An electron and a repulsive charge in a spherical cavity: hypervirial bounds

In effective atomic units, H = −½∇² + 1/r acts in the 3D continuum region r < 6, with ψ = 0 at r = 6. Use moments of the density to locate E, the second level with ℓ = 1, and its force on the wall at r = R = 6, meaning −∂E/∂R at fixed potential. Levels are counted within that sector.

Bounds, including intermediate ones, are rounded outwards (lower ones down, upper ones up). Gaps come from the printed numbers.

With r = 6x and e = 72E, u = r × (radial function) obeys −u″ + Qu = eu, where Q = 2/x² + 12/x. Let ∫u² dx = 1 and w = u′(1)². For g(0) = 0, the commutator with g∂ + ∂g gives ⟨Dg⟩ = g(1)w, where Dg = ½g‴ + 2(e − Q)g′ − Q′g. So
  g = x: w = 2e − 12⟨1/x⟩
  g = x²: w = 4e⟨x⟩ − 4⟨1/x⟩ − 36
  g = x³: w = 6e⟨x²⟩ − 5 − 60⟨x⟩
  g = x⁴: w = 8e⟨x³⟩ − 84⟨x²⟩
  g = x⁵: w = 10e⟨x⁴⟩ + 14⟨x²⟩ − 108⟨x³⟩
  g = x⁶: w = 12e⟨x⁵⟩ + 40⟨x³⟩ − 132⟨x⁴⟩
  g = x⁷: w = 14e⟨x⁶⟩ + 81⟨x⁴⟩ − 156⟨x⁵⟩
  g = x⁸: w = 16e⟨x⁷⟩ + 140⟨x⁵⟩ − 180⟨x⁶⟩
If Dg > 0 inside and g(1) ≤ 0, the two sides have opposite signs, so no level has that e. Dg is linear in e, so checking two energies excludes all between. The windows below are placed knowing the levels, from local-energy bounds.

g = 2x − 30x² + 210x³ − 812x⁴ + 1725x⁵ − 1987x⁶ + 1163x⁷ − 271x⁸ has g(1) = 0 and
  x·Dg = e(4x − 120x² + 1260x³ − 6496x⁴ + 17250x⁵ − 23844x⁶ + 16282x⁷ − 4336x⁸) + 96 + 30x − 12600x² + 92358x³ − 265780x⁴ + 356487x⁵ − 219368x⁶ + 48780x⁷.
At e = 53 that is 96 + 242x − 18960x² + 159138x³ − 610068x⁴ + 1270737x⁵ − 1483100x⁶ + 911726x⁷ − 229808x⁸, which stays above 2 on 0 < x < 1, coming closest near x = 0.52.
At e = 62 that is 96 + 278x − 20040x² + 170478x³ − 668532x⁴ + 1425987x⁵ − 1697696x⁶ + 1058264x⁷ − 268832x⁸, which stays above 2.3 on 0 < x < 1, coming closest near x = 0.44.
This excludes 53 ≤ e ≤ 62.

g = 5x − 74x² + 503x³ − 1853x⁴ + 3781x⁵ − 4241x⁶ + 2444x⁷ − 565x⁸ has g(1) = 0 and
  x·Dg = e(10x − 296x² + 3018x³ − 14824x⁴ + 37810x⁵ − 50892x⁶ + 34216x⁷ − 9040x⁸) + 236 + 149x − 30180x² + 208586x³ − 577988x⁴ + 757776x⁵ − 460364x⁶ + 101700x⁷.
At e = 66 that is 236 + 809x − 49716x² + 407774x³ − 1556372x⁴ + 3253236x⁵ − 3819236x⁶ + 2359956x⁷ − 596640x⁸, which stays above 2.1 on 0 < x < 1, coming closest near x = 0.24.
At e = 69 that is 236 + 839x − 50604x² + 416828x³ − 1600844x⁴ + 3366666x⁵ − 3971912x⁶ + 2462604x⁷ − 623760x⁸, which stays above 0.75 on 0 < x < 1, coming closest near x = 0.44.
This excludes 66 ≤ e ≤ 69.

Local-energy bounds show that the second level is the only one between e = 69 and 118, with the next Δ ≈ 63.4 higher. For each degree of g, linear programs extend chains of excluded windows inwards from those two values until the steps become small, each aimed part of the way to the known level and checked exactly. On what is left, any g with g(1) = 1 puts w between the extremes of Dg.
degree | new windows | e ≥ | e ≤ | gap/Δ | w ≥ | w ≤ | seconds
4 | 0 | 69 | 118 | 0.77 | – | – | 0.04
6 | 0 | 69 | 118 | 0.77 | – | – | 0.06
8 | 1 | 71 | 118 | 0.74 | – | – | 0.09
10 | 3 | 80 | 118 | 0.60 | – | – | 0.2
12 | 13 | 85.4 | 90.3 | 0.077 | 144.9 | 153.9 | 0.5
14 | 14 | 86.46 | 87.11 | 0.010 | 146.8 | 148.1 | 0.7
16 | 14 | 86.770 | 86.847 | 0.0012 | 147.42 | 147.56 | 0.8
The best of these give 1.2051 ≤ E ≤ 1.2063, and the force w/(2R³) = w/432 lies between 0.34125 and 0.34158.

The eigenfunction has e ≈ 86.80, ⟨1/x⟩ ≈ 2.1771, ⟨x⟩ ≈ 0.55352 and ⟨x²⟩ ≈ 0.35654 (uncertified), so the first relation reads w ≈ 173.60 − 26.13 ≈ 147.